Three qubits on a chain with antisymmetric exchange, and two modes with longitudinal coupling

With Pauli matrices X, Y, Z and untruncated oscillators a and b, in units of a's quantum,
H = 0.5(Z₁ + Z₂ + Z₃) + 0.25(X₁Z₂ − Z₁X₂ + X₂Z₃ − Z₂X₃) + a†a + b†b + 0.6Z₂(a + a†) + 0.5(Z₁ − Z₃)(b + b†).
Bound the ground energy E from below, by sums of squares and by constraints on the ground state's moments.

Bounds are rounded outwards (lower ones down, upper ones up). Gaps and percentages come from the printed numbers, unless stated otherwise.

H is real. A Ritz state with up to 12 quanta gives E ≤ −2.181685, which is S ≈ 0.551 below the uncoupled level at −1.631. Dropping the squares A†A with A = 0.6Z₂ + a and A†A with A = 0.5(Z₁ − Z₃) + b leaves −0.86 + 0.5(Z₁ + Z₂ + Z₃) + 0.25(X₁Z₂ − Z₁X₂ + X₂Z₃ − Z₂X₃) + 0.5Z₁Z₃, so E ≥ −2.3399, a gap of 0.29 S.

Any other squares A†A may be dropped too, if what remains acts on the qubits alone. Letting A combine a, a†, b, b† and qubit operators of the same symmetry gives −2.2016, closing 87% of that gap. Further terms in A, the best pair first, with the runners-up in brackets:
Z₁Z₃b and Z₁Z₃b†: −2.1948, 92% closed (in their place, the pair with X₁b would reach about −2.1949 and that with X₃b −2.1949).
Z₂a and Z₂a†: −2.1891, 95% closed (in their place, the pair with Z₁Z₃a would reach about −2.1921 and that with Z₁Z₂Z₃a −2.1925).
X₁X₃b and X₁X₃b†: −2.1871, 97% closed (in their place, the pair with Y₁Y₃b would reach about −2.1871 and that with X₁Z₂X₃b −2.1872).
X₁b and X₁b†: −2.1843, 98% closed (in their place, the pair with X₃b would reach about −2.1843 and that with iY₁b −2.1844).
iZ₁Y₂a and iZ₁Y₂a†: −2.1838, 99% closed (in their place, the pair with Z₁X₂a would reach about −2.1838 and that with iY₂Z₃a −2.1838).

Allowing every A that is linear in the oscillators is the same as minimizing ⟨H⟩ over moments of degree 2 with all ⟨A†A⟩ ≥ 0, and gives −2.18253. An eigenstate also has ⟨[H, O]⟩ = 0, which that optimum violates. Of the most violated cases, these four gain most, with shares from unrounded bounds:
[H, Z₁Z₂Z₃b²] = Z₁Z₂b − Z₂Z₃b − 0.5i(Z₁Y₂b² + Y₁Z₃b² − Z₁Y₃b² − Y₂Z₃b²) − 2Z₁Z₂Z₃b² has the mean −0.013. Imposed alone, it closes 2.4% of what is left.
[H, Z₁Z₃b²] = Z₁b − Z₃b − 2Z₁Z₃b² − 0.5i(Y₁Z₂Z₃b² − Z₁Z₂Y₃b²) has the mean 0.0090. Imposed alone, it closes 1.4% of what is left.
[H, Z₁Z₂b] = −0.5Z₂ + 0.5Z₁Z₂Z₃ − 0.5i(Y₁b − Y₂b) − Z₁Z₂b − 0.5iZ₁Y₂Z₃b has the mean −0.0036. Imposed alone, it closes 1.2% of what is left.
[H, Z₂Z₃b] = 0.5Z₂ − 0.5Z₁Z₂Z₃ − 0.5i(Y₂b − Y₃b) − Z₂Z₃b + 0.5iZ₁Y₂Z₃b has the mean 0.0036. Imposed alone, it closes 1.2% of what is left.
A ground state has ⟨O†[H, O]⟩ ≥ 0 as well, since O cannot lower its energy. The cases that limit the fourth moments are
O = a²: ⟨1.2Z₂a†²a + 2a†²a²⟩ ≤ 0.
O = ab: ⟨0.5(Z₁a†b†a − Z₃a†b†a) + 0.6Z₂a†b†b + 2a†b†ab⟩ ≤ 0.
O = b²: ⟨Z₁b†²b − Z₃b†²b + 2b†²b²⟩ ≤ 0.

In the table O runs over the products whose commutator fits the degree, and ⟨Oᵢ†[H, Oⱼ]⟩ is a positive matrix. A row keeps the bound from a subset of its constraints if that came out higher.
constraints | moments | lower bound | gap/S | time
degree 2: squares | 491 | −2.18253 | 0.0015 | 0.2 s
and [H, O] | 491 | −2.18213 | 8.1e-4 | 0.3 s
and O†[H, O] | 491 | −2.18187 | 3.4e-4 | 1 s
degree 4: squares alone | 2263 | −2.18253 | 0.0015 | 20 s
and O†[H, O] for O = a², ab, b² | 2263 | −2.181739 | 9.8e-5 | 20 s
and [H, O] | 2263 | −2.181706 | 3.8e-5 | 40 s
and O†[H, O] | 2263 | −2.181706* | 3.8e-5 | 400 s
*Proved, but the solver was too inaccurate to tell whether these constraints give more.
Squares of degree 4 alone gain nothing, as their quartic terms cannot cancel. The solver's residuals are bounded with the ground state's ‖aᵏψ‖ ≤ 0.6ᵏ and ‖bᵏψ‖ ≤ 1, which follow from taking those powers for O. Maximizing ⟨H⟩ under the last row's constraints gives E ≤ −2.1780 with no trial state.

With ⟨H⟩ held below the Ritz bound, the sixth row encloses these moments of the equal mixture of ground states:
moment | first row's optimum (uncertified) | proved
⟨Z₁⟩ | −0.360 | [−0.3606, −0.3596]
⟨Z₂⟩ | −0.926 | [−0.9260, −0.9258]
⟨Z₃⟩ | −0.360 | [−0.3606, −0.3596]
⟨X₁Z₂⟩ | −0.566 | [−0.5662, −0.5658]
⟨Z₁X₂⟩ | 0.268 | [0.2680, 0.2682]
⟨X₂Z₃⟩ | −0.268 | [−0.2682, −0.2680]
⟨Z₂X₃⟩ | 0.566 | [0.5658, 0.5662]
⟨Z₂a⟩ | −0.547 | [−0.5472, −0.5471]
⟨Z₁b⟩ | −0.533 | [−0.5301, −0.5298]